Density-matrix bounds for nitrogen trichloride (NCl₃) as the N–Cl1 bond stretches, (6e, 6o)

The model geometry is C3v, with these bond lengths in Å: each N–Cl 1.76. Angle: Cl1–N–Cl2 108°. From there N–Cl1 is set to r = 1.5, 1.76, 2.1, 2.6, 3, 3.5 and 4.4 Å, the pieces moving rigidly. At each point H is the Coulomb Hamiltonian of 6 electrons in the 6 natural orbitals of a ¹A′ CASSCF/def2-SVP solution, with 26 inner orbitals (16 a′, 10 a″) kept full. This finite model is defined by its integrals in double precision, and its lower bounds say nothing about the continuum.

Orbitals at 1.76 Å (Cs labels; main atomic weights):
1 (a′): σ(N–Cl1); N 2p 46%, Cl1 3p 35%
2 (a″): σ(N–Cl2, N–Cl3); Cl2/Cl3 3p 53%, N 2p 46%
3 (a′): σ(N–Cl); N 2p 52%, Cl 3p 37%
4 (a′): σ*(N–Cl); Cl 3p 53%, N 2p 20%
5 (a′): σ*(N–Cl1); N 2p 47%, Cl1 3p 29%
6 (a″): σ*(N–Cl2, N–Cl3); N 2p 47%, Cl2/Cl3 3p 44%

E(r) is H's lowest singlet eigenvalue, in millihartree (mEh) from −1432.296 hartree. The correlation energy will mean its depth below the restricted Hartree–Fock solution of H that is reached from Φ, the closed-shell determinant of these orbitals with most weight in that state. How do the lower bounds hold up along this path, and do MP2 or coupled cluster fall below them?

Energy bounds are rounded outwards (lower ones down, upper ones up), and MP2, CCSD and CCSD(T) energies towards E. The bounds' gaps, and the percentages that follow, come from the printed numbers.

⟨H⟩ is linear in the one- and two-electron density matrices (the moments), so its minimum under conditions that every state obeys is a lower bound, here certified in interval arithmetic. The minimizing moments are called the optimum. With annihilators a, occupations n = a†a and their total N, ⟨B†B⟩ ≥ 0 for any linear combination B of monomials aa (D), a†a† (Q) or a†a (G). For aaa (T1) or a†aa (T2), the three-electron terms cancel in ⟨B†B + BB†⟩ ≥ 0. The moments are spin-invariant, and obey the sum rules ⟨X(N − 6)⟩ = ⟨XS_z⟩ = 0 for X = 1 or a†a.

Full CI gives the trial state Ψ (¹A′), which is numerically exact, so the gaps below are the lower bounds' own slack.
r | natural occupations | weight of Φ | correlation energy | E ≤
1.5 Å | 1.98 1.96 1.96 0.05 0.04 0.02 | 0.95 | 91.1 | −57.768
1.76 Å | 1.95 1.95 1.95 0.05 0.04 0.04 | 0.93 | 105 | −105.676
2.1 Å | 1.95 1.95 1.86 0.14 0.06 0.05 | 0.88 | 128 | −92.942
2.6 Å | 1.95 1.94 1.52 0.48 0.06 0.05 | 0.72 | 180 | −70.190
3 Å | 1.95 1.94 1.28 0.72 0.06 0.05 | 0.60 | 222 | −63.932
3.5 Å | 1.95 1.94 1.11 0.89 0.06 0.05 | 0.53 | 260 | −61.841
4.4 Å | 1.95 1.94 1.02 0.98 0.06 0.05 | 0.48 | 294 | −60.978

Lower bounds, with each gap as a share of the correlation energy:
r | DQ | DQG | DQG+T1 | DQG+T1+T2
1.5 Å | −428 (406%) | −62.43 (5.1%) | −59.357 (1.7%) | −58.085 (0.35%)
1.76 Å | −543 (416%) | −111.88 (5.9%) | −107.91 (2.1%) | −106.178 (0.48%)
2.1 Å | −571 (373%) | −100.73 (6.1%) | −95.96 (2.4%) | −93.607 (0.52%)
2.6 Å | −547 (265%) | −78.44 (4.6%) | −72.62 (1.4%) | −70.694 (0.28%)
3 Å | −555 (221%) | −72.19 (3.7%) | −65.776 (0.83%) | −64.294 (0.16%)
3.5 Å | −570 (195%) | −70.09 (3.2%) | −63.216 (0.53%) | −62.144 (0.12%)
4.4 Å | −587 (179%) | −69.22 (2.8%) | −62.059 (0.37%) | −61.247 (0.091%)
mean seconds | 0.03 | 0.05 | 0.1 | 0.4

Next is the DQG optimum, uncertified. An eigenvalue is the least value of a condition's mean square over B with coefficients of norm 1 (– if above −10⁻⁵).
r | DQG gap | largest difference from Ψ's occupations | T1 eigenvalue | T2 eigenvalue | gap closed by T1
1.5 Å | 4.662 | 0.0045 | −0.0043 | −0.0067 | 66%
1.76 Å | 6.204 | 0.0072 | −0.0062 | −0.0086 | 64%
2.1 Å | 7.788 | 0.0081 | −0.0078 | −0.012 | 61%
2.6 Å | 8.25 | 0.010 | −0.011 | −0.020 | 71%
3 Å | 8.258 | 0.010 | −0.013 | −0.024 | 78%
3.5 Å | 8.249 | 0.010 | −0.014 | −0.027 | 83%
4.4 Å | 8.242 | 0.010 | −0.015 | −0.029 | 87%

At 1.76 Å, Ψ has the leading weights |222000⟩ 0.932, |121110⟩ 0.012, |211101⟩ 0.012 (digits are occupations of that point's natural orbitals, in order). The DQG optimum violates T1, for example on orbitals 1 [σ(N–Cl1)], 4 [σ*(N–Cl)] and 5 [σ*(N–Cl1)]. Take B₁ = a₄↓a₄↑a₁↑ and B₂ = a₅↓a₅↑a₁↑ (braces are anticommutators).
rounded mean of | Ψ | DQG
{B₁†, B₁} = n₁↑n₄↑n₄↓ + (1−n₁↑)(1−n₄↑)(1−n₄↓) = 1 − n₁↑ − n₄↑ − n₄↓ + n₁↑n₄↑ + n₁↑n₄↓ + n₄↑n₄↓ | 0.0242 | 0.0252
{B₂†, B₂} = n₁↑n₅↑n₅↓ + (1−n₁↑)(1−n₅↑)(1−n₅↓) | 0.0033 | −0.0003
{B₁†, B₂} = [n₁↑ + (1−n₁↑)]a†₄↑a†₄↓a₅↓a₅↑ = a†₄↑a†₄↓a₅↓a₅↑ | 0.0062 | 0.0071
The last column's −0.0003 for B₂ is already impossible, and the cross term makes it worse. For B = B₁ − 3B₂, ⟨B†B + BB†⟩ = 0.0252 − 9×0.0003 − 6×0.0071 = −0.0201, against 0.0167 in Ψ. Alone, this 2×2 block gives E ≥ −111.83, closing 0.8% of the gap.

That optimum also violates T2, for example on orbitals 3 [σ(N–Cl)], 4 [σ*(N–Cl)] and 5 [σ*(N–Cl1)]. Take B₁ = a†₄↓a₅↑a₃↑ and B₂ = a†₅↓a₄↑a₃↑.
rounded mean of | Ψ | DQG
{B₁†, B₁} = n₃↑(1−n₄↓)n₅↑ + (1−n₃↑)n₄↓(1−n₅↑) = n₄↓ − n₃↑n₄↓ + n₃↑n₅↑ − n₄↓n₅↑ | 0.0243 | 0.0285
{B₂†, B₂} = n₃↑n₄↑(1−n₅↓) + (1−n₃↑)(1−n₄↑)n₅↓ | 0.0057 | 0.0001
{B₁†, B₂} = −[n₃↑ + (1−n₃↑)]a†₅↑a†₅↓a₄↓a₄↑ = −a†₅↑a†₅↓a₄↓a₄↑ | −0.0062 | −0.0071
In the last column the cross term's size exceeds the Cauchy–Schwarz limit √(0.0285×0.0001) = 0.0017. For B = B₁ + 3B₂, ⟨B†B + BB†⟩ = 0.0285 + 9×0.0001 − 6×0.0071 = −0.0132, against 0.0384 in Ψ. Alone, this 2×2 block gives E ≥ −111.84, closing 0.6% of the gap.

At 3 Å, where the DQG gap is largest in mEh, Ψ has the leading weights |222000⟩ 0.604, |220200⟩ 0.338, |112011⟩ 0.013. The DQG optimum violates T2, for example on orbitals 2 [σ(N–Cl2, N–Cl3)], 3 [σ(N–Cl1)], 4 [σ*(N–Cl1)] and 5 [σ*(N–Cl2, N–Cl3)]. Take B₁ = a†₂↓a₃↓a₃↑ and B₂ = a†₅↑a₄↑a₃↑.
rounded mean of | Ψ | DQG
{B₁†, B₁} = (1−n₂↓)n₃↑n₃↓ + n₂↓(1−n₃↑)(1−n₃↓) = n₂↓ − n₂↓n₃↑ − n₂↓n₃↓ + n₃↑n₃↓ | 0.363 | 0.366
{B₂†, B₂} = n₃↑n₄↑(1−n₅↑) + (1−n₃↑)(1−n₄↑)n₅↑ | 0.005 | 0.000
{B₁†, B₂} = [n₃↑ + (1−n₃↑)]a†₃↓a†₅↑a₄↑a₂↓ = a†₃↓a†₅↑a₄↑a₂↓ | 0.030 | 0.053
In the last column B₂ has a mean square of about zero, which by Cauchy–Schwarz leaves no room for such a cross term. For B = B₁ − 5B₂, ⟨B†B + BB†⟩ = 0.366 + 25×0.000 − 10×0.053 = −0.164, against 0.188 in Ψ. Alone, this 2×2 block gives E ≥ −71.02, closing 14% of the gap.

That optimum also violates T1, for example on orbitals 2 [σ(N–Cl2, N–Cl3)], 3 [σ(N–Cl1)], 4 [σ*(N–Cl1)] and 5 [σ*(N–Cl2, N–Cl3)]. Take B₁ = a₅↑a₃↓a₃↑ and B₂ = a₄↑a₃↑a₂↓.
rounded mean of | Ψ | DQG
{B₁†, B₁} = n₃↑n₃↓n₅↑ + (1−n₃↑)(1−n₃↓)(1−n₅↑) = 1 − n₃↑ − n₃↓ − n₅↑ + n₃↑n₃↓ + n₃↑n₅↑ + n₃↓n₅↑ | 0.363 | 0.367
{B₂†, B₂} = n₂↓n₃↑n₄↑ + (1−n₂↓)(1−n₃↑)(1−n₄↑) | 0.004 | 0.000
{B₁†, B₂} = −[n₃↑ + (1−n₃↑)]a†₃↓a†₅↑a₄↑a₂↓ = −a†₃↓a†₅↑a₄↑a₂↓ | −0.030 | −0.053
In the last column B₂ has a mean square of about zero, which by Cauchy–Schwarz leaves no room for such a cross term. For B = B₁ + 5B₂, ⟨B†B + BB†⟩ = 0.367 + 25×0.000 − 10×0.053 = −0.163, against 0.163 in Ψ. Alone, this 2×2 block gives E ≥ −71.27, closing 11% of the gap.

At 4.4 Å, Ψ has the leading weights |222000⟩ 0.479, |220200⟩ 0.463, |112011⟩ 0.011. The DQG optimum violates T1, for example on orbitals 2 [σ(N–Cl2, N–Cl3)], 3 [σ(N–Cl1)], 4 [σ*(N–Cl1)] and 5 [σ*(N–Cl2, N–Cl3)]. Take B₁ = a₅↑a₃↓a₃↑ and B₂ = a₄↑a₃↑a₂↓.
rounded mean of | Ψ | DQG
{B₁†, B₁} = n₃↑n₃↓n₅↑ + (1−n₃↑)(1−n₃↓)(1−n₅↑) = 1 − n₃↑ − n₃↓ − n₅↑ + n₃↑n₃↓ + n₃↑n₅↑ + n₃↓n₅↑ | 0.488 | 0.492
{B₂†, B₂} = n₂↓n₃↑n₄↑ + (1−n₂↓)(1−n₃↑)(1−n₄↑) | 0.005 | 0.000
{B₁†, B₂} = −[n₃↑ + (1−n₃↑)]a†₃↓a†₅↑a₄↑a₂↓ = −a†₃↓a†₅↑a₄↑a₂↓ | −0.034 | −0.061
In the last column B₂ has a mean square of about zero, which by Cauchy–Schwarz leaves no room for such a cross term. For B = B₁ + 5B₂, ⟨B†B + BB†⟩ = 0.492 + 25×0.000 − 10×0.061 = −0.118, against 0.273 in Ψ. Alone, this 2×2 block, the better of two tried, gives E ≥ −68.09, closing 14% of the gap.

MP2, CCSD (iterated from the CISD amplitudes) and CCSD(T) are floating-point values for the same H, on the restricted Hartree–Fock solution that Φ relaxes to. A value below a lower bound is marked with the first rung that shows it. Unmarked values lie above E.
r | HOMO–LUMO gap (hartree) | MP2 | CCSD | CCSD(T)
1.5 Å | 0.91 | −44.8 | −56.94 | −57.38
1.76 Å | 0.85 | −90.2 | −104.46 | −105.09
2.1 Å | 0.56 | −69.3 | −91.15 | −92.07
2.6 Å | 0.32 | −23.9 | −68.20 | −70.153
3 Å | 0.24 | −8.3 | −62.53 | −66.4 < DQG+T1
3.5 Å | 0.18 | −15.9 | −61.38 | −67.8 < DQG+T1
4.4 Å | 0.12 | −69.2 < DQG+T1 | −61.38 < DQG+T1+T2 | −69.6 < DQG
CCSD(T) is below this H's exact energy at 3 Å, 3.5 Å and 4.4 Å, at 4.4 Å by at least −61.247 − (−69.6) = 8.353 mEh (2.8% of the correlation energy). MP2 is below this H's exact energy at 4.4 Å, by at least −61.247 − (−69.2) = 7.953 mEh (2.7% of the correlation energy). CCSD is below this H's exact energy at 4.4 Å, by at least −61.247 − (−61.38) = 0.133 mEh (0.045% of the correlation energy).

One point's lower bound and another's upper bound enclose E(4.4 Å) − E(1.76 Å), which the trial energies put at 44.698.
conditions | at least | at most | width over that
DQG | −69.22 − (−105.676) = 36.456 | −60.978 − (−111.88) = 50.902 | 32%
DQG+T1 | −62.059 − (−105.676) = 43.617 | −60.978 − (−107.91) = 46.932 | 7.4%
DQG+T1+T2 | −61.247 − (−105.676) = 44.429 | −60.978 − (−106.178) = 45.2 | 1.7%
DQG proves that 1.76 Å is the lowest of these points in this orbital space, whereas DQ cannot rule out 1.5 Å, 2.1 Å, 2.6 Å, 3 Å, 3.5 Å or 4.4 Å.